12 repelling beads joined by 14 springs into two beads bridged by strands of 1, 3, 5 and 5 springs

Classical beads a to l move in three dimensions. Each of the springs ab, ah, bc, cd, cf, cl, de, dg, di, ef, gh, ij, jk, kl has the energy r²/2, and each of the 66 pairs of beads adds 1/r, r being their distance. Springs can cross. Enclose the lowest energy E₀.

Bounds are rounded outwards (lower ones down, upper ones up), the best c down, and energies in other dimensions up. Gaps come from the printed bounds.

For any w > 0, 1/r ≥ m(w) − wr²/2 with m = (3/2)w^(1/3), and equality at w = 1/r³. Giving each pair a weight w leaves Σ m(w) plus a quadratic form in the positions, with the matrix Ω = L − L(w), where L is the springs' graph Laplacian and L(w) that of the weights. So Ω ⪰ 0 proves E₀ ≥ Σ m(w).

Equal weights. The degrees are 2, 2, 4, 4, 2, 2, 2, 2, 2, 2, 2, 2, and det(λ − L) = λ(λ − 2)(λ² − 3λ + 1)(λ² − 5λ + 3)(λ² − 5λ + 5)(λ⁴ − 13λ³ + 57λ² − 98λ + 52). Its lowest nonzero root, 0.382, must cover the eigenvalue 12w of L(w), so w = 0.03183 (rounded down) and E₀ ≥ 31.37.

Paths. There are 14, 20, 20, 10, 2 pairs at graph distances D = 1, 2, 3, 4, 5. Try w = c/D³. By Cauchy–Schwarz a pair's r² is at most D times the sum of r² along a shortest path, so it loads each spring there by c/D², shared equally among such paths. The loads, divided by c, are
cd: 1 + 5/4 + 7/9 + (10/3)/16 + (2/3)/25 = 3.2628
bc cl dg di: 1 + 4/4 + (13/2)/9 + 4/16 + 1/25 = 3.0122
cf de: 1 + 3/4 + 4/9 + 2/16 = 2.3194
ab gh ij kl: 1 + 2/4 + (7/2)/9 + 3/16 + 1/25 = 2.1164
ah jk: 1 + 2/4 + (3/2)/9 + (5/3)/16 + (2/3)/25 = 1.7975
ef: 1 + 1/4 + 2/9 + (4/3)/16 = 1.5556
Loads up to 1 keep Ω ⪰ 0, so c ≈ 0.3065. The unrounded c gives m ≈ 1.0113, 0.5057, 0.3371, 0.2528, 0.2023 and E₀ ≥ 33.94. Testing Ω directly allows c = 0.4444, for 38.42.

Free weights. E is convex in the Gram matrix of the beads, so its minimum in 11 dimensions is easy to find, and its unrounded distances give the best w, here rounded down.
pairs | D | r | w | m
ab gh ij kl | 1 | 1.321 | 0.433 | 1.13480
ah jk | 1 | 1.245 | 0.517 | 1.20389
bc cl dg di | 1 | 1.580 | 0.253 | 0.94871
cd | 1 | 1.536 | 0.276 | 0.97662
cf de | 1 | 1.360 | 0.397 | 1.10244
ef | 1 | 1.156 | 0.647 | 1.29736
ac ck dh dj | 2 | 2.703 | 0.0506 | 0.55481
ag bh ik jl | 2 | 2.182 | 0.0962 | 0.68731
bd cg ci dl | 2 | 2.493 | 0.0645 | 0.60156
bf eg ei fl | 2 | 2.466 | 0.0666 | 0.60802
bl gi | 2 | 2.801 | 0.0455 | 0.53550
ce df | 2 | 1.904 | 0.144 | 0.78622
ad ch cj dk | 3 | 3.036 | 0.0357 | 0.49391
af eh ej fk | 3 | 3.444 | 0.0244 | 0.43507
al bk gj hi | 3 | 3.966 | 0.016 | 0.37798
be el fg fi | 3 | 2.980 | 0.0377 | 0.50297
bg il | 3 | 2.422 | 0.0703 | 0.61907
bi gl | 3 | 3.703 | 0.0196 | 0.40443
ae ek fh fj | 4 | 3.647 | 0.0206 | 0.41119
ai bj gk hl | 4 | 4.330 | 0.0123 | 0.34625
ak hj | 4 | 4.994 | 0.00802 | 0.30025
aj hk | 5 | 5.147 | 0.00733 | 0.29138
Ω has the diagonal 0.779, 0.885, 2.375, 2.375, 0.513, 0.513, 0.885, 0.779, 0.885, 0.779, 0.779, 0.885, and exact elimination finds only the positive pivots 0.779, 0.473, 1.30, 2.09, 0.343, 0.05, 0.423, 0.003, 0.172, 0.01, 0.009. So E₀ ≥ 41.170. Weights of 14 digits (<0.01 s) give 41.191668, and with the best of 150 descents in 3D,
41.191668 ≤ E₀ ≤ 41.191669.

Relative to the upper bound, the gap is 24% with equal weights, 18% with paths, 6.7% with the best c and under 0.0001% with free weights. The relaxed optimum spans 3 dimensions (numerically), with Σx² = 32.8, 9.27, 8.02 along its principal axes. The best energies found in 1D (61.9795) and in 2D (42.6335) obey the same bound.